Lattice gas on the Cairo pentagonal lattice, with V₁, V₂, W₁, W₂, ε_A and ε_B

The infinite Cairo pentagonal lattice has sites (0,0), (4,4) of type A and (1,−3), (−3,−1), (3,1), (−1,3) of type B, repeated with periods (8,0) and (0,8), with metric R² = x² + y². Each site has an occupation n = 0 or 1, and H = Σ V nᵢnⱼ + Σ W nᵢnⱼnₖ, counting each pair once, with couplings labelled by symmetry class. A particle also costs ε_A on type A and ε_B on type B. W₁ acts on every image of the right triangle (0,0), (3,1), (−1,3) (4/3 per site). W₂ acts on every image of the triangle (5,−1), (0,0), (3,1) (4/3 per site).

class | R² | example | pairs per site
1 | 8 | (5,−1) to (3,1), B–B | 1/3
2 | 10 | (0,0) to (3,1), A–B | 4/3

Bound the least energy per site E₀ at each density θ from 0 to 1, for (V₁, V₂, W₁, W₂, ε_A, ε_B) = (20, 4, 5, 2, 0, 1), (20, 16, 4, 5, 0, 3), (3, 3, 1, 1, 2, 0), (20, 7, 5, 5, 0, 11) and (10, 5, 4, −3, 0, 2).

With spatial averages θ = ⟨n⟩, P = ⟨nᵢnⱼ⟩ and T = ⟨nᵢnⱼnₖ⟩, the energy per site is E = (1/3)V₁P₁ + (4/3)V₂P₂ + (4/3)W₁T₁ + (4/3)W₂T₂ + (1/3)ε_A θ_A + (2/3)ε_B θ_B. An inequality that holds in every state of a small cluster can be averaged over all the cluster's symmetry images. That makes it a linear constraint on these moments in any configuration, periodic or not. Below, a, b, c, … are the values on a cluster's sites, in order, and brackets give the classes of their pairs. Coexisting domains of two structures attain the chord between their points (θ, E). Kanamori's method proves a chord to be E₀ by writing E minus the chord as a sum of nonnegative terms. Overall θ = (θ_A + 2θ_B)/3.

For (20, 4, 5, 2, 0, 1), E = (2/3)θ_B + (20/3)P₁ + (16/3)P₂ + (20/3)T₁ + (8/3)T₂. A search of periodic cells suggests these structures, with moments (θ_A, θ_B, P₁, P₂, T₁, T₂):
I: the empty lattice; (0, 0, 0, 0, 0, 0); θ = 0, E = 0
II: particles on type A and vacancies on type B; (1, 0, 0, 0, 0, 0); θ = 1/3, E = 0
III: particles only at (5,−1), (0,0), (−5,1), (7,3), (1,5), with periods (8,8), (8,−8) (12-site cell); (1/4, 1/2, 0, 0, 0, 0); θ = 5/12, E = 1/3
IV: vacancies only at (1,−3), (5,−1), (−5,1), (−1,3), (4,4), with periods (8,8), (8,−8) (12-site cell); (3/4, 1/2, 0, 1/4, 0, 0); θ = 7/12, E = 5/3
V: vacancies only where y ≡ 3 mod 4 (6-site cell); (1, 1/2, 0, 1/2, 1/4, 0); θ = 2/3, E = 14/3
VI: vacancies only where y ≡ 1 mod 6 (18-site cell); (1, 2/3, 1/3, 2/3, 1/3, 1/3); θ = 7/9, E = 28/3
VII: the full lattice; (1, 1, 1, 1, 1, 1); θ = 1, E = 22

Chord I–II is exact, as E = (2/3)θ_B + (20/3)P₁ + (16/3)P₂ + (20/3)T₁ + (8/3)T₂ ≥ 0.
On the 4-site cluster a (0,0), b (3,1), c (−1,3), d (1,5) [types ABBB; cd in class 1; ab, ac in 2; bc, bd in a further class 3, with R² = 20; abc in T₁; acd in T₂], L₁ = ⟨ab(1−d) + (1−a)(1−c)(1−d) + d(1−a)(1−b) + (1−a)(1−b)(1−c)⟩ = 2 − 2θ_A − 3θ_B + P₁ + 4P₂ − T₁ − T₂ ≥ 0.
Chord II–III is exact, as E − (4θ − 4/3) = (2/3)L₁ + 6P₁ + (8/3)P₂ + (22/3)T₁ + (10/3)T₂ ≥ 0.
On (5,−1), (3,1) [types BB; in class 1], L₂ = ⟨(1−a)(1−b)⟩ = 1 − 2θ_B + P₁ ≥ 0.
Chord III–IV is exact, as E − (8θ − 3) = (4/3)L₁ + (1/3)L₂ + 5P₁ + 8T₁ + 4T₂ ≥ 0.
On (0,0), (3,1) [types AB; in class 2], L₃ = ⟨(1−a)(1−b)⟩ = 1 − θ_A − θ_B + P₂ ≥ 0.
On the triangle a (5,−1), b (0,0), c (3,1) [types BAB; ac in class 1; abc in T₂], L₄ = ⟨ac(1−b)⟩ = P₁ − T₂ ≥ 0.
On a (0,0), b (3,1), c (−1,3), d (1,5) [types ABBB; ab, ac in 2; bc, bd in 3; abc in T₁; acd in T₂], L₅ = ⟨(1−b)(1−c)(1−d) + abcd + b(1−a)(1−c) + c(1−a)(1−b)(1−d)⟩ = 1 − θ_B − 2P₂ + 2T₁ + T₂ ≥ 0.
Chord IV–V is exact, as E − (36θ − 58/3) = 4L₂ + 12L₃ + (2/3)L₄ + (10/3)L₅ + 2P₁ ≥ 0.
Chord V–VI is exact, as E − (42θ − 70/3) = 6L₂ + 12L₃ + (2/3)L₄ + (10/3)L₅ + 2(1 − θ_A) ≥ 0.
On (5,−1), (0,0), (3,1) [types BAB; ac in 1; bc in 2; abc in T₂], L₆ = ⟨c(1−a)(1−b)⟩ = θ_B − P₁ − P₂ + T₂ ≥ 0.
On (0,0), (3,1), (−1,3) [types ABB; ab, ac in class 2; abc in T₁], L₇ = ⟨a(1−b)(1−c)⟩ = θ_A − 2P₂ + T₁ ≥ 0.
Chord VI–VII is exact, as E − (57θ − 35) = (28/3)L₂ + (64/3)L₃ + (8/3)L₆ + (20/3)L₇ + (13/3)(1 − θ_A) ≥ 0.

So at chemical potential μ the ground state has θ = 1/3 for 0 < μ < 4, θ = 5/12 for 4 < μ < 8, θ = 7/12 for 8 < μ < 36, θ = 2/3 for 36 < μ < 42 and θ = 7/9 for 42 < μ < 57. A linear program at fixed θ also bounds E₀, starting from the range that the one-site moments leave each term alone (Fréchet's inequalities). The table gives its bound at the θ of II, III, IV, V and VI as larger clusters are admitted, and the worst gap there, relative to the 6037/1296 by which IV beats a random arrangement with the same θ, which has E = 8197/1296.

θ | 1/3 | 5/12 | 7/12 | 2/3 | 7/9 | gap
each term alone (Fréchet) | 0 | 1/6 | 5/3 | 3 | 28/3 | 36%
plus L on ≤ 3 sites | 0 | 1/6 | 5/3 | 3 | 28/3 | 36%
plus L on ≤ 4 sites | 0 | 1/3 | 5/3 | 14/3 | 28/3 | 0

For (20, 16, 4, 5, 0, 3), E = 2θ_B + (20/3)P₁ + (64/3)P₂ + (16/3)T₁ + (20/3)T₂. The candidates are:
I: θ = 0, E = 0
II: θ = 1/3, E = 0
III: θ = 5/12, E = 1
VIII: vacancies on type A and particles on type B; (0, 1, 1, 0, 0, 0); θ = 2/3, E = 26/3
VII: θ = 1, E = 42

Chord I–II is exact, as E = 2θ_B + (20/3)P₁ + (64/3)P₂ + (16/3)T₁ + (20/3)T₂ ≥ 0.
Chord II–III is exact, as E − (12θ − 4) = 2L₁ + (14/3)P₁ + (40/3)P₂ + (22/3)T₁ + (26/3)T₂ ≥ 0.
Chord III–VIII is exact, as E − ((92/3)θ − 106/9) = (46/9)L₁ + (14/9)L₂ + (8/9)P₂ + (94/9)T₁ + (106/9)T₂ ≥ 0.
Chord VIII–VII is exact, as E − (100θ − 58) = (40/3)L₂ + (116/3)L₃ + (20/3)L₆ + (16/3)L₇ + 6(1 − θ_B) ≥ 0.
So θ = 1/3 for 0 < μ < 12, θ = 5/12 for 12 < μ < 92/3 and θ = 2/3 for 92/3 < μ < 100.

For (3, 3, 1, 1, 2, 0), E = (2/3)θ_A + P₁ + 4P₂ + (4/3)T₁ + (4/3)T₂. The candidates are:
I: θ = 0, E = 0
IX: particles only where x ≡ 1 mod 4 (6-site cell); (0, 1/2, 0, 0, 0, 0); θ = 1/3, E = 0
III: θ = 5/12, E = 1/6
VIII: θ = 2/3, E = 1
VII: θ = 1, E = 25/3

Chord I–IX is exact, as E = (2/3)θ_A + P₁ + 4P₂ + (4/3)T₁ + (4/3)T₂ ≥ 0.
Chord IX–III is exact, as E − (2θ − 2/3) = (2/3)L₂ + (1/3)P₁ + 4P₂ + (4/3)T₁ + (4/3)T₂ ≥ 0.
Chord III–VIII is exact, as E − ((10/3)θ − 11/9) = (2/9)L₁ + (7/9)L₂ + (28/9)P₂ + (14/9)T₁ + (14/9)T₂ ≥ 0.
Chord VIII–VII is exact, as E − (22θ − 41/3) = (7/3)L₂ + 8L₃ + (4/3)L₆ + (4/3)L₇ + (10/3)(1 − θ_B) ≥ 0.
So θ = 1/3 for 0 < μ < 2, θ = 5/12 for 2 < μ < 10/3 and θ = 2/3 for 10/3 < μ < 22.

For (20, 7, 5, 5, 0, 11), E = (22/3)θ_B + (20/3)P₁ + (28/3)P₂ + (20/3)T₁ + (20/3)T₂. The candidates are:
I: θ = 0, E = 0
II: θ = 1/3, E = 0
IV: θ = 7/12, E = 6
V: θ = 2/3, E = 10
VI: θ = 7/9, E = 160/9
VII: θ = 1, E = 110/3

Chord I–II is exact, as E = (22/3)θ_B + (20/3)P₁ + (28/3)P₂ + (20/3)T₁ + (20/3)T₂ ≥ 0.
Chord II–IV is exact, as E − (24θ − 8) = (2/3)L₁ + (20/3)L₃ + 6P₁ + (22/3)T₁ + (22/3)T₂ ≥ 0.
Chord IV–V is exact, as E − (48θ − 22) = (8/3)L₂ + 16L₃ + (10/3)L₅ + 4P₁ + (10/3)T₂ ≥ 0.
Chord V–VI is exact, as E − (70θ − 110/3) = 10L₂ + (58/3)L₃ + (10/3)L₅ + (10/3)L₆ + 4(1 − θ_A) ≥ 0.
Chord VI–VII is exact, as E − (85θ − 145/3) = (40/3)L₂ + (88/3)L₃ + (20/3)L₆ + (20/3)L₇ + (17/3)(1 − θ_A) ≥ 0.
So θ = 1/3 for 0 < μ < 24, θ = 7/12 for 24 < μ < 48, θ = 2/3 for 48 < μ < 70 and θ = 7/9 for 70 < μ < 85.

For (10, 5, 4, −3, 0, 2), E = (4/3)θ_B + (10/3)P₁ + (20/3)P₂ + (16/3)T₁ − 4T₂. The candidates are:
I: θ = 0, E = 0
II: θ = 1/3, E = 0
III: θ = 5/12, E = 2/3
IV: θ = 7/12, E = 7/3
X: vacancies only where x − y ≡ 0, 6, 10 mod 16 (12-site cell); (1/2, 3/4, 1/2, 1/4, 0, 1/4); θ = 2/3, E = 10/3
VII: θ = 1, E = 38/3

On (5,−1), (0,0), (3,1) [types BAB; bc in class 2; abc in T₂], L₈ = ⟨bc(1−a)⟩ = P₂ − T₂ ≥ 0.
Chord I–II is exact, as E = (10/3)L₄ + (2/3)L₈ + (4/3)θ_B + 6P₂ + (16/3)T₁ ≥ 0.
Chord II–III is exact, as E − (8θ − 8/3) = (4/3)L₁ + 2L₄ + (2/3)L₈ + (2/3)P₂ + (20/3)T₁ ≥ 0.
On a (5,−1), b (0,0), c (8,0), d (3,1), e (4,4) [types BAABA], add these lines, whose means follow the arrows:
  −(b + e) → −2θ_A
  −a − 2d → −3θ_B
  2ad → 2P₁
  2de + ac + bd → 4P₂
  be − ce → 0, in a further class 5, with R² = 32
  −abd − 2ade → −3T₂
Over 2⁵ states the least sum is −2, so L₉ = 2 − 2θ_A − 3θ_B + 2P₁ + 4P₂ − 3T₂ ≥ 0.
Chord III–IV is exact, as E − (10θ − 7/2) = (5/6)L₁ + (1/6)L₂ + (2/3)L₄ + (5/6)L₉ + (37/6)T₁ ≥ 0.
Chord IV–X is exact, as E − (12θ − 14/3) = (2/3)L₂ + (4/3)L₃ + (4/3)L₉ + (16/3)T₁ ≥ 0.
Chord X–VII is exact, as E − (28θ − 46/3) = (2/3)L₂ + 12L₃ + (16/3)L₇ + (4/3)L₉ ≥ 0.
So θ = 1/3 for 0 < μ < 8, θ = 5/12 for 8 < μ < 10, θ = 7/12 for 10 < μ < 12 and θ = 2/3 for 12 < μ < 28. At θ = 2/3 the linear program's bound, with Fréchet's inequalities always kept, drops from 10/3 to 26/9 without L₉. No other single L matters there.

The searches whose results were kept took 0.08 s, with candidate clusters and inequalities already listed.